Stark shift of ethyl isocyanide at 100 kV/cm

Treat ethyl isocyanide (SMILES [C-]#[N+]CC) as a rigid rotor with principal axes a, b and c, ignoring nuclear spin. Its calculated dipole (B3LYP/def2-SVPD) is 3.78 D along the a axis and 1.29 D along the b axis. With no angular momentum about the field, a state is a function of the field's direction n = (x, y, z) in the frame (a, b, c). In GHz, with its rounded rotational constants, a coupling of 0.5034 per D·kV/cm and L = −i n×∇ on the unit sphere,

H = 28.1 L_x² + 5.04 L_y² + 4.52 L_z² − 190x − 65y.

Bound its lowest eigenvalue E, and how well 100 kV/cm orients the dipole. All claims are about this model, not about experiment.

Bounds, including derived ones and any figure marked "at least", are rounded outwards (lower ones down, upper ones up), and the field term's minimum is rounded down. Gaps and percentages come from the printed bounds.

The field term alone gives E ≥ −200.811. To use the kinetic energy, take Barta's bound E ≥ min Hψ/ψ with ψ = exp(k·n). The linear part of this local energy is (9.56k_x − 190)x + (32.62k_y − 65)y, when k_z = 0, and the rest is −28.1(n×k)_x² − 5.04(n×k)_y² − 4.52(n×k)_z². Cancelling the linear part, with k ≈ (19.9, 1.99, 0), proves E ≥ −2103, worse than before. The better choice k = (3.7, 0.84, 0) has

Hψ/ψ ≈ −154.628x − 37.599y − 3.189x² + 28.096xy − 61.879y² − 88.825z².

Add 88.83(x² + y² + z² − 1), which is zero, and complete the squares:

85.64(x + 0.164y − 0.9028)² + 24.65(y − 0.2482)² + 0.00504z² − 160.145.

Done in exact fractions, this gives E ≥ −160.15.

From above, k = (4.2, 0.95, 0) has |⟨n⟩| = coth 2|k| − 1/(2|k|) = 0.88388573, with |k| = 4.3061003, and energy (0.88388573/4.3061003)(4.78·4.2² + 16.31·0.95² − 190·4.2 − 65·0.95). Hence E ≤ −156.146.

For a convergent ladder, keep the spherical harmonics up to J, and within the rest replace the field term by its minimum, about −200.811. That lowers H and leaves only shell J + 1 coupled; higher shells lie above 4.52(J + 2)(J + 3) − 200.811. At J = 0 the coupled levels solve E = −190²/[3(−191.3 − E)] − 65²/[3(−168.2 − E)], the rest of shell 1 lies at −167.7, and the bound is the least of all these.

J | lower | Ritz (upper) | gap/|E| | time
0 | −245 | 0 | 157% | 4 ms
1 | −229 | −110 | 76% | 6 ms
2 | −203 | −143 | 38% | 4 ms
3 | −173 | −153 | 13% | 5 ms
4 | −157.6 | −155.7 | 1.2% | 6 ms
5 | −156.31 | −156.18 | 0.083% | 8 ms
6 | −156.2415 | −156.2349 | 0.0042% | 8 ms
7 | −156.23862 | −156.23835 | 0.00017% | 10 ms
8 | −156.23852 | −156.23851 | 6.4×10⁻⁶% | 20 ms

So the exponentials miss E by 2.5% from below and 0.059% from above, and the ladder passes them at J = 4 and J = 5. Second-order perturbation theory, −(190²/9.56 + 65²/32.62)/3 = −1302, is too low by at least 1100. Harmonic libration about the field, with quanta 42.61 and 54.72, gives half their sum less 200.811, or −152.1, too high by at least 4.1. Taken alone, the dipole along a gives [−149.82, −149.81] and the dipole along b gives [−28.532, −28.531]; their sum is too low by at least 22.

E is concave in the field, and its slope against the relative field is −√(190² + 65²)⟨cos⟩, for the angle between dipole and field. At 99 and 101 kV/cm it is at least −154.473 and −158.0053, against at most −156.2385 midway. So (−154.473 + 156.2385)/0.01 ≤ √(190² + 65²)⟨cos⟩ ≤ (−156.2385 + 158.0053)/0.01, and for ethyl isocyanide ⟨cos⟩ lies in [0.87918, 0.87984]. The last Ritz state has ⟨n⟩ = (0.862, 0.197, 0), uncertified, for a dipole along (0.946, 0.324, 0). The next eigenvalue of this H, 9.56 above E without a field, lies in [−98.90202, −98.90156] by the last row's matrices, which is 57.3364 to 57.3370 above it.

Gaps and ratios use the printed bounds unless stated. Intermediate decimals and uncertified values are each rounded from full precision. The comparisons with E use the table's best bounds, which are tighter than the worked exponentials'.